Moment hierarchy for a compass-type model on a four-coordinated hexagonal net, K = (1, 1)

Spins 1/2 with Pauli matrices σ = (X, Y, Z) sit on an infinite four-coordinated hexagonal net. Its 3D cell has six sites (A1 to A6), and A2(1,0,0) is A2 shifted by (1,0,0) cells. Each cell's twelve bonds form two symmetry classes:
class 1, K₁ = 1: x-bonds A1–A2, A1–A2(1,0,0), A3–A4, A3–A4(1,1,0), A5–A6, A5–A6(0,1,0) (making chains)
class 2, K₂ = 1: y-bonds A1–A5, A2–A3, A4–A6(−1,0,1); z-bonds A1–A4, A2–A6(−1,1,0), A3–A5(0,1,1) (making chains)
H = Σ K σᵞᵢσᵞⱼ counts each bond once. Here γ is the bond's own axis. Bound the ground-state energy per site, e.

Bounds and proved ranges are rounded outwards (lower ends down, upper ends up). Gaps and percentages come from the printed numbers.

Let k₁, k₂ be the means of ⟨σᵞσᵞ⟩ over each class. Then e = k₁ + k₂. A symmetry that permutes the bonds' axes permutes X, Y and Z with them, by a rotation that includes time reversal if the permutation is odd. Squares give a first bound. Products are symmetrized, so that anticommuting strings cancel, and a string outside H is bounded by ±1.
Call A1 site 0 and A2, A2(1,0,0), A5, A4 sites 1 to 4, with T₁ = X₀X₁+X₀X₂ and T₂ = Y₀Y₃+Z₀Z₄. For V = 2.4 + T₁ + T₂,
  0 ≤ V² = 5.76 + 4.8 T₁ + 4.8 T₂ + T₁² + 2T₁T₂ + T₂².
On average T₁ = 2k₁, T₂ = 2k₂, T₁² ≤ 4, T₁T₂ = 0 and T₂² = 2, so 9.6 k₁ + 9.6 k₂ ≥ −11.76.
Multiplying by 5/48 gives e ≥ −1.2250.

Any state bounds e from above. These repeat a unit along the given cell vectors, perhaps with commuting or disjoint gates on top, so that interval arithmetic can evaluate them on the infinite lattice.
optimized unit | repeated by | e ≤
six unentangled spins | (1,0,0) (0,1,0) (0,0,1) | −1 + 10⁻⁶
six spins with 12 commuting gates exp(−iθSᶻSᶻ), one a bond, in local axes | (1,0,0) (0,1,0) (0,0,1) | −1.1211
one 16-site and one 8-site cluster | (1,2,0) (1,0,0) (0,0,2) | −1.0730
one 16-site and one 8-site cluster joined by six 4-site gates | (1,2,0) (1,0,0) (0,0,2) | −1.1241

The matrix ⟨P†Q⟩ over any list of operators is positive semidefinite in every state. A ground state averaged over symmetries keeps its energy, so entries can be equated under translations and 12 point operations, and many vanish or coincide by spin symmetries and time reversal. Optimizing over the remaining entries, or moments, is a semidefinite program, whose dual certificate is verified in interval arithmetic. The list is centred on A1, with 1 included, and reach is the sum of an operator's sites' distances from the centre, in bonds. For example, with A1, A2, A5, A4 as sites 0 to 3, the matrix's real part includes
P \ Q | X₀ | X₁ | iY₀Z₃ | iZ₀Y₂
X₀ | 1 | k₁ | −k₂ | k₂
X₁ | k₁ | 1 | 0 | 0
iY₀Z₃ | −k₂ | 0 | 1 | 0
iZ₀Y₂ | k₂ | 0 | 0 | 1

rung | operators added (how many) | moments | e ≥ | relative gap to −1.1241 | uncertified k₁, k₂ | seconds
1 | X, Y, Z to reach 1 (15); H's own bond strings to reach 1 (4) | 3 | −1.2248 | 9.0% | −0.82, −0.41 | <0.1
2 | X, Y, Z to reach 5 (591); H's own bond strings to reach 7 (112) | 581 | −1.2248 | 9.0% | −0.82, −0.41 | 0.3
3 | other Pauli strings on bonds to reach 9 (2208) | 612 | −1.1565 | 2.9% | −0.84, −0.31 | 0.3
4 | products of spins two steps apart to reach 6 (1332) | 1104 | −1.1544 | 2.7% | −0.84, −0.32 | 1
5 | three-spin products to reach 5 (864) | 1384 | −1.1329 | 0.78% | −0.85, −0.28 | 1
6 | H's own bond strings to reach 9 (276); products of spins two steps apart to reach 8 (3834); three-spin products to reach 8 (2538) | 3732 | −1.1314 | 0.65% | −0.86, −0.27 | 28
Three-spin products live on connected triples.

Starting from rung 5's −1.1329, each group of operators is either dropped or extended by one shell, and the extensions' gains were used to choose rung 6:
operators | e ≥ if dropped | next reach (how many) | moments | e ≥ if extended
X, Y, Z | −1.1331 | not run | – | –
H's own bond strings | −1.1358 | 9 (276) | 2205 | −1.1320
other Pauli strings on bonds | −1.1332 | not run | – | –
products of spins two steps apart | −1.1344 | 8 (3834) | 1763 | −1.1325
three-spin products | −1.1544 | 6 (1728) | 1999 | −1.1323
Dropping three-spin products costs most, 0.0215 or 244% of that rung's gap. Of the extensions that were run, that of H's own bond strings gains most, 0.0009 or 10% of that rung's gap. Adding other Pauli strings on bonds gained 0.0683 at first, but only 0.0003 of that is lost by dropping them now.

Rung 6 raises the −1.2250 worked out above to −1.1314, with a separate certificate that isn't printed. So −1.1314 ≤ e ≤ −1.1241, which is 0.1241 to 0.1314 below the unentangled state's −1. Minimizing and maximizing a mean under rung 5 and e ≤ −1.1241 bounds it too.
symmetry-averaged mean | rung 6, uncertified | best trial state | proved range
k₁ | −0.857 | −0.878 | −0.920 to −0.769
k₂ | −0.275 | −0.246 | −0.355 to −0.204

At other values of K₂, rung 5 and a state with commuting gates, its repeating unit and angles chosen afresh for each row, give these bounds, beside the rung's uncertified means:
K₂ | e ≥ | e ≤ | relative gap | k₁ | k₂
0.25 | −1.0079 | −1.0077 | 0.020% | −0.99 | −0.06
0.5 | −1.0318 | −1.0310 | 0.078% | −0.97 | −0.13
0.75 | −1.0729 | −1.0690 | 0.36% | −0.92 | −0.20
1.25 | −1.2128 | −1.1858 | 2.3% | −0.76 | −0.36
1.5 | −1.3118 | −1.2618 | 4.0% | −0.67 | −0.43
2 | −1.5536 | −1.4408 | 7.8% | −0.50 | −0.53